The first gap of a non-separable three-dimensional optical lattice, without searching the zone

An atom in the infinite continuum has H = −(∂x² + 1.5∂y² + 0.75∂z²) + V, of period 2π in each coordinate, with

V = −2.5 C₁ − 2.5 C₂ − 2 C₃ + 0.4 C₄ + 0.8 C₅ − 0.3 C₆
C₁ = cos x
C₂ = cos y
C₃ = cos z
C₄ = cos y cos z
C₅ = cos 2x cos z
C₆ = cos x cos y cos z

All quantities are dimensionless, and Eₙ(k) is the nth Bloch level. Bound Δ = min E₂(k) − max E₁(k).

Bounds are rounded outwards (lower ones down, upper ones up). Percentages and bounds on Δ come from the printed numbers.

First compare with separable potentials. For factors in [−1, 1], a product falls short of 1 by at most the sum of their shortfalls, and is at most the mean of their squares. Both bounds are exact at the origin:

−1 + cos y + cos z ≤ C₄ ≤ 1/2 + (1/4) cos 2y + (1/4) cos 2z
−1 + cos 2x + cos z ≤ C₅ ≤ 1/2 + (1/4) cos 4x + (1/4) cos 2z
−2 + cos x + cos y + cos z ≤ C₆ ≤ 1/2 + (1/6) cos 2x + (1/6) cos 2y + (1/6) cos 2z
V ≥ V₋ = −1.35 − 2.5 cos x + 0.75 cos 2x − 2.1 cos y − 0.05 cos 2y − 0.8 cos z − 0.05 cos 2z
V ≤ V₊ = 1.2 − 2.8 cos x + 0.2 cos 4x − 2.8 cos y + 0.1 cos 2y − 2.3 cos z + 0.3 cos 2z

Their bands are sums of one-dimensional bands, whose edges are periodic or antiperiodic levels. Leaving out the constants:

axis | V₋: band 1 starts above | V₋: band 2 starts above | V₊: band 1 ends below
x | −1.227 | 0.164 | −1.678
y | −0.972 | 0.961 | −1.416
z | −0.325 | 0.466 | −1.306

So E₁ ≤ 1.2 − 1.678 − 1.416 − 1.306 = −3.2 and, exciting along z, E₂ ≥ −1.35 − 1.227 − 0.972 + 0.466 = −3.083. That proves Δ ≥ 0.117.

Next put walls at x, y, z = ±π. Every Bloch state is allowed by free (Neumann) walls, and every state within hard (Dirichlet) walls obeys any Bloch condition. So at all k, E₂ is at least the second free level N₂, and E₁ at most the first hard level D₁. The box's states separate by parity. Term by term V ≥ −(2.5×1 + 2.5×1 + 2×1 + 0.4×1 + 0.8×1 + 0.3×1) = −8.5, and subdividing the cell proves V ≥ v = −6.13.

The factor cosⁿ(x/2) vanishes on the walls, and has ⟨−∂x²⟩ = n²/(8n − 4) and ⟨cos hx⟩ = n!²/[(n − h)!(n + h)!]. The product with n = 3, 3 and 3 has kinetic energy 9/20 + 27/40 + 27/80, and ⟨C₁⟩ = 3/4, ⟨C₂⟩ = 3/4, ⟨C₃⟩ = 3/4, ⟨C₄⟩ = 9/16, ⟨C₅⟩ = 9/40 and ⟨C₆⟩ = 27/64. So D₁ ≤ −3.509, which with the bound from V₋ gives Δ ≥ 0.426.

N₂ is the least of the second all-even free level and the other parities' lowest ones.

In large bases of sines and cosines, Ritz's method and a Schur complement, with V ≥ −6.13 on the omitted functions, give:

walls | first function | its energy | lowest level | second level
free | 1 | 0 | [−3.585, −3.584] | [−1.402, −1.401]
free | sin(z/2) | 1.1875 | [−2.28097, −2.28096] | –
free | sin(y/2) | 1.625 | [−1.505, −1.504] | –
free | sin(x/2) | 1.5 | [−2.033, −2.032] | –
free | sin(y/2) sin(z/2) | 2.9125 | [−0.136, −0.135] | –
free | sin(x/2) sin(z/2) | 2.6875 | [−0.494, −0.493] | –
free | sin(x/2) sin(y/2) | 3.125 | [−0.028, −0.027] | –
free | sin(x/2) sin(y/2) sin(z/2) | 4.45 | [1.606, 1.607] | –
hard | cos(x/2) cos(y/2) cos(z/2) | −2.625 | [−3.56176, −3.56175] | –

So N₂ ≥ −2.28097, from the sin(z/2) level, D₁ ≤ −3.56175, and Δ ≥ 1.28078. Conversely, E₂ ≤ −2.28096 at k = (0, 0, 1/2) and E₁ ≥ −3.56176 at (1/2, 1/2, 1/2), so Δ ≤ 1.28080. Reflected in the walls, a box's states are Bloch states, and here the walls lose nothing within the precision. Smaller bases, with at least one function for each level, fall short of that upper bound on Δ as follows.

kinetic energy up to | free functions | N₂ ≥ | D₁ ≤ | Δ ≥ | relative shortfall | time
1 | 11 | −5.82 | −2.62 | −3.20 | 350% | 71 ms
2.5 | 31 | −5.00 | −2.94 | −2.06 | 261% | 0.3 s
5 | 70 | −2.67 | −3.46 | 0.79 | 38% | 0.2 s
10 | 176 | −2.2863 | −3.5588 | 1.2725 | 0.65% | 0.2 s
20 | 451 | −2.28098 | −3.56173 | 1.28075 | 0.0039% | 0.2 s

Moving one pair of walls to 0 and 2π gives N₂ ≥ −3.582 and D₁ ≤ −2.012 for x; N₂ ≥ −3.569 and D₁ ≤ −1.498 for y; N₂ ≥ −3.582 and D₁ ≤ −2.263 for z. Each of these fails to separate the bands.